Si–H stretches of trisilane with 4 quanta

In trisilane (SMILES [SiH3][SiH2][SiH3]), take 2 Si–H bonds that share their Si atom, namely those of the SiH₂ group, and no other motion. With Δrᵢ a bond's extension and Morse parameters a = 1.48 Å⁻¹, let xᵢ = aᵢΔrᵢ ∈ ℝ, pᵢ = −i∂/∂xᵢ and yᵢ = 1 − exp(−xᵢ). Masses, angles and B3LYP/def2-SVP force constants, rounded, give in cm⁻¹

H = 38(p₁² + p₂²) − 0.81p₁p₂ + 32000(y₁² + y₂²) + 460y₁y₂.

With eigenvalues E₀ ≤ E₁ ≤ … counted by multiplicity, enclose the cluster E₁₀ to E₁₄, in which the bonds share 4 quanta. All claims are about this model, not about experiment.

Bounds, including derived ones and the highest Ritz value, are rounded outwards (lower ones down, upper ones up), and the fraction paid for each cross term is rounded up. Percentages come from the printed numbers.

Uncoupled, the Morse levels are 2205.448(v + ½) − 38(v + ½)². In products of those states the cluster's diagonal energies are 10249.5 for |40⟩, |04⟩; 10479.1 for |31⟩, |13⟩; 10555.7 for |22⟩. Moving one quantum gives elements such as ⟨40|H|31⟩ = −6.7 and ⟨31|H|22⟩ = −8.2; for harmonic bonds 1 and 2 with a single quantum it would be −0.405·29.02 + 230/29.02 = −3.8, where 29.02 is √(32000/38). The eigenvalues of this block are the usual local-mode estimate, and are not bounds.

To count levels, pay for each cross term out of its two squares (2|ab| ≤ a² + b²). That leaves 0.989 of the pᵢ² terms and 0.992 of the yᵢ² terms, so H is at least a sum of Morse oscillators with levels 2184.494(v + ½) − 37.582(v + ½)². It gives E₁₀ ≥ 10152, which is 96.8 too low. But it has just 15 states with at most 4 quanta, and the lowest of the others, |05⟩, proves E₁₅ ≥ 11960.7.

That is 1403 above the highest Ritz value in those 15 products, 10557.71, so Temple's inequality, with that Ritz vector's variance, gives E₁₄ ≥ 10555.53. For the other levels it would divide by spacings inside the cluster. Lehmann's method needs only the outer gap: if (H − λ)(H − 11960.7) is negative on a j-dimensional space, then E_(15−j) > λ. The table gives the distance between Lehmann's and Ritz's bounds before rounding (but with their floating-point margins), for three levels and for the widest in the cluster, which is also given relative to the cluster's spread of 308.

quanta in the basis | functions | E₀ | E₁₀ | E₁₄ | widest | widest/spread | time
≤ 4 | 15 | 1.2×10⁻⁵ | 0.99 | 2.2 | 2.2 | 0.71% | 20 ms
≤ 6 | 28 | 2.2×10⁻⁷ | 0.14 | 0.26 | 0.29 | 0.094% | 30 ms
≤ 8 | 45 | 1.3×10⁻⁷ | 0.0028 | 0.0036 | 0.0052 | 0.0017% | 40 ms
≤ 10 | 66 | 1.6×10⁻⁷ | 9.1×10⁻⁵ | 7.4×10⁻⁵ | 0.00010 | 3.2×10⁻⁵% | 30 ms

The best enclosures are 2186.49760 ≤ E₀ ≤ 2186.49761 and the following. The last column is the Ritz state's weight on products with all quanta in one bond, uncertified.

level | enclosure | block's eigenvalue | which is | weight
E₁₀ | [10248.8451, 10248.8453] | 10249.272 | too high | 1.00
E₁₁ | [10248.8499, 10248.8501] | 10249.277 | too high | 1.00
E₁₂ | [10476.8163, 10476.8165] | 10477.241 | too high | 0.0009
E₁₃ | [10479.2400, 10479.2401] | 10479.659 | too high | 0.0008
E₁₄ | [10556.9406, 10556.9407] | 10557.355 | too high | 3×10⁻⁶

The same calculation encloses the lower clusters. The lowest 2 levels of a cluster span [7.2615, 7.2616] with 1 quantum, [0.89589, 0.89591] with 2, [0.066560, 0.066580] with 3 and [0.00460, 0.00500] with 4. So for these Si–H bonds the span provably shrinks from 1 to 4 quanta.

Gaps and ratios use the printed bounds unless stated. Intermediate decimals and uncertified values are each rounded from full precision.